Blume–Emery–Griffiths model on the two-layer bcc(110) film, with J₁, J₁′, J₂, K₁ and D

The infinite two-layer bcc(110) film consists of the integer points (x, y, z) with z = 0 or 1 and x + y + z even, with metric R² = x² + 2y² + 2z². Each site has a spin S = 0 or ±1, and H = Σ J SᵢSⱼ + Σ K Sᵢ²Sⱼ² + Σ D Sᵢ², counting each pair once, with couplings labelled by symmetry class.

class | R² | example | pairs per site
1 | 3 | (0,0,0) to (1,1,0), Δz = 0 | 2
1′ | 3 | (0,0,0) to (1,0,1), Δz = ±1 | 1
2 | 4 | (0,0,0) to (0,1,1), Δz = ±1 | 1

Bound the ground-state energy per site, E₀, for (J₁, J₁′, J₂, K₁, D) = (5, −5, −3, 4, 2), (−20, 21, −14, 18, 3) and (−4, 4, 2, 3, 1).

With spatial averages Q = ⟨S²⟩, C = ⟨SᵢSⱼ⟩ and X = ⟨Sᵢ²Sⱼ²⟩, the energy per site is E = 2J₁C₁ + J₁′C₁′ + J₂C₂ + 2K₁X₁ + DQ. An inequality that holds in every state of a small cluster can be averaged over all the cluster's symmetry images. That makes it a linear constraint on these moments in any configuration, periodic or not. Below, a, b, c, … are the values on a cluster's sites, in order, and brackets give the classes of their pairs. Each step adds a constraint that the last optimum violates, and minimizes E again. The steps were picked from a wider search, with the final certificate known.

For (5, −5, −3, 4, 2), E = 2Q + 10C₁ − 5C₁′ − 3C₂ + 8X₁. Term by term, E ≥ −18 at the moments (Q, C₁, C₁′, C₂, X₁) = (0, −1, 1, 1, 0).
On the pair a (0,0,0), b (0,1,1) [in class 2], the integer N = a−b has ⟨N⟩ = 0 and ⟨N²⟩ = 2Q − 2C₂, so N(N−1) ≥ 0 gives L₁ = Q − C₂ ≥ 0. It was −1 at the last optimum; now linear programming gives E ≥ −16 at (1, −1, 1, 1, 0).
On (0,0,0), (1,1,0) [in class 1], ab + a²b² ≥ 0 in all 3² states, so L₂ = C₁ + X₁ ≥ 0. It was −1; now E ≥ −8 at (1, −1, 1, 1, 1).
On the triangle a (0,0,0), b (1,1,0), c (1,0,1) [ab in class 1; ac in 1′; bc in 2], (2a+b−3c)(2a+b−3c−1) ≥ 0 gives L₃ = 7Q + 2C₁ − 6C₁′ − 3C₂ ≥ 0. It was −4; now E ≥ −14/3 at (1, −1, 1/3, 1, 1).
On the sites of L₃, (a+b−2c)(a+b−2c−1) ≥ 0 gives L₄ = 3Q + C₁ − 2C₁′ − 2C₂ ≥ 0. It was −2/3; now E ≥ −13/3 at (1, −1, 2/3, 1/3, 1).
On the sites of L₃, a² + c² + ab − 2ac − bc ≥ 0 in all 3³ states, so L₅ = 2Q + C₁ − 2C₁′ − C₂ ≥ 0. It was −2/3; now E ≥ −7/2 at (1, 0, 1/2, 1, 0).
On the sites of L₂, −a² − b² + a²b² ≥ −1 in all 3² states, so L₆ = 1 − 2Q + X₁ ≥ 0. It was −1; now E ≥ −3 at (1, −1, 0, 1, 1).
On the sites of L₃, a² + b² + ab − ac − bc − a²b² ≥ 0 in all 3³ states, so L₇ = 2Q + C₁ − C₁′ − C₂ − X₁ ≥ 0. It was −1; now E ≥ −2 at (3/5, −1/5, 1/5, 3/5, 1/5).
The certificate is E + 2 = 7L₂ + 2L₅ + 2L₆ + L₇, in which no term is negative. From above, a search of periodic cells suggests S = −1 where y ≡ 0 mod 2; otherwise S = +1 (4-site cell). Per cell SᵢSⱼ sums to −8 over 8, 4 over 4 and −4 over 4 pairs, and the moments are (1, −1, 1, −1, 1), so E₀ = −2.
Relative to the ordering energy (a uniformly random configuration’s energy minus this one’s), 44/9 + 2 = 62/9, the gap went 232%, 203%, 87%, 39%, 34%, 22%, 15%, 0, and dropping one constraint reopens it to 102% (L₂), 13% (L₅), 22% (L₆) or 15% (L₇). The simpler choice of S = 0 everywhere has moments (0, 0, 0, 0, 0), so the certificate's nonzero term is L₆ = 1, and it lies 2·1 = 2 above the lower bound.

For (−20, 21, −14, 18, 3), E = 3Q − 40C₁ + 21C₁′ − 14C₂ + 36X₁. With L₁ to L₇, E ≥ −133/2 at (1/2, 1, −1, 1/2, 0).
On the sites of L₂, −ab + a²b² ≥ 0 in all 3² states, so L₈ = −C₁ + X₁ ≥ 0. It was −1; now E ≥ −36 at (1, 1, −1, 1, 1).
On the sites of L₃, (a−2b+c)(a−2b+c−1) ≥ 0 gives L₉ = 3Q − 2C₁ + C₁′ − 2C₂ ≥ 0. It was −2; now E ≥ −23 at (1/2, 0, −1, 1/4, 0).
On (0,0,0), (1,0,1) [in class 1′], a² + b² + 2ab ≥ 0 in all 3² states, so L₁₀ = Q + C₁′ ≥ 0. It was −1/2; now E ≥ −22 at (1, 1, −1, 0, 1).
On the sites of L₃, (2a−3b+c)(2a−3b+c−1) ≥ 0 gives L₁₁ = 7Q − 6C₁ + 2C₁′ − 3C₂ ≥ 0. It was −1; now E ≥ −19 at (3/4, 1/2, −3/4, 1/4, 1/2).
On the tetrahedron a (0,0,0), b (1,1,0), c (1,0,1), d (0,1,1) [ab, cd in 1; ac, bd in 1′; ad, bc in 2], N = b+d−a−c has ⟨N⟩ = 0 and ⟨N²⟩ = 4Q − 4C₁ + 4C₁′ − 4C₂, so N(N−1) ≥ 0 gives L₁₂ = Q − C₁ + C₁′ − C₂ ≥ 0. It was −3/4; now E ≥ −9 at (1/2, 0, −1/2, 0, 0).
The certificate is E + 9 = 9L₆ + 26L₈ + 7L₁₀ + 14L₁₂ + X₁. Take S = −1 where 2x + z ≡ 1 mod 4; S = +1 for 2; otherwise S = 0 (4-site cell). Per cell SᵢSⱼ sums to 0 over 8, −2 over 4 and 0 over 4 pairs, which matches the optimum, so E₀ = −9.
Relative to the ordering energy, 18 + 9 = 27, the gap went 213%, 100%, 52%, 48%, 37%, 0, and dropping one constraint reopens it to 33% (L₆), 84% (L₈), 13% (L₁₀) or 37% (L₁₂). For general couplings the multipliers are (J₁′ − D)/2 on L₆, J₂ − 2J₁ on L₈, J₁′ + J₂ on L₁₀, −J₂ on L₁₂ and (4J₁ − J₁′ − 2J₂ + 4K₁ + D)/2 on X₁. Varying K₁ alone, the proof holds for K₁ ≥ 35/2. Below 35/2 the structure is beaten by S = −1 where z ≡ 0 mod 2; otherwise S = +1 (2-site cell), with moments (1, 1, −1, −1, 1).

For (−4, 4, 2, 3, 1), E = Q − 8C₁ + 4C₁′ + 2C₂ + 6X₁. With L₁ to L₁₂, E ≥ −7 at (1, 1, −1, −1, 1).
The certificate is E + 7 = 6L₈ + L₁₀ + 2(1 − C₁) + 3(1 + C₁′) + 2(1 + C₂). Take S = −1 where z ≡ 0 mod 2; otherwise S = +1 (2-site cell). Per cell SᵢSⱼ sums to 4 over 4, −2 over 2 and −2 over 2 pairs, which matches the optimum, so E₀ = −7.
Relative to the ordering energy, 10/3 + 7 = 31/3, dropping one constraint reopens the gap to 37% (L₈). Dropping just L₁₀ costs nothing. As X₁ = 1 + L₈ − (1 − C₁), and X₁ ≤ 1 always, any configuration within ε of E₀ has 1 − (1/2)ε ≤ X₁ ≤ 1.

The searches whose results were kept took 0.4 s.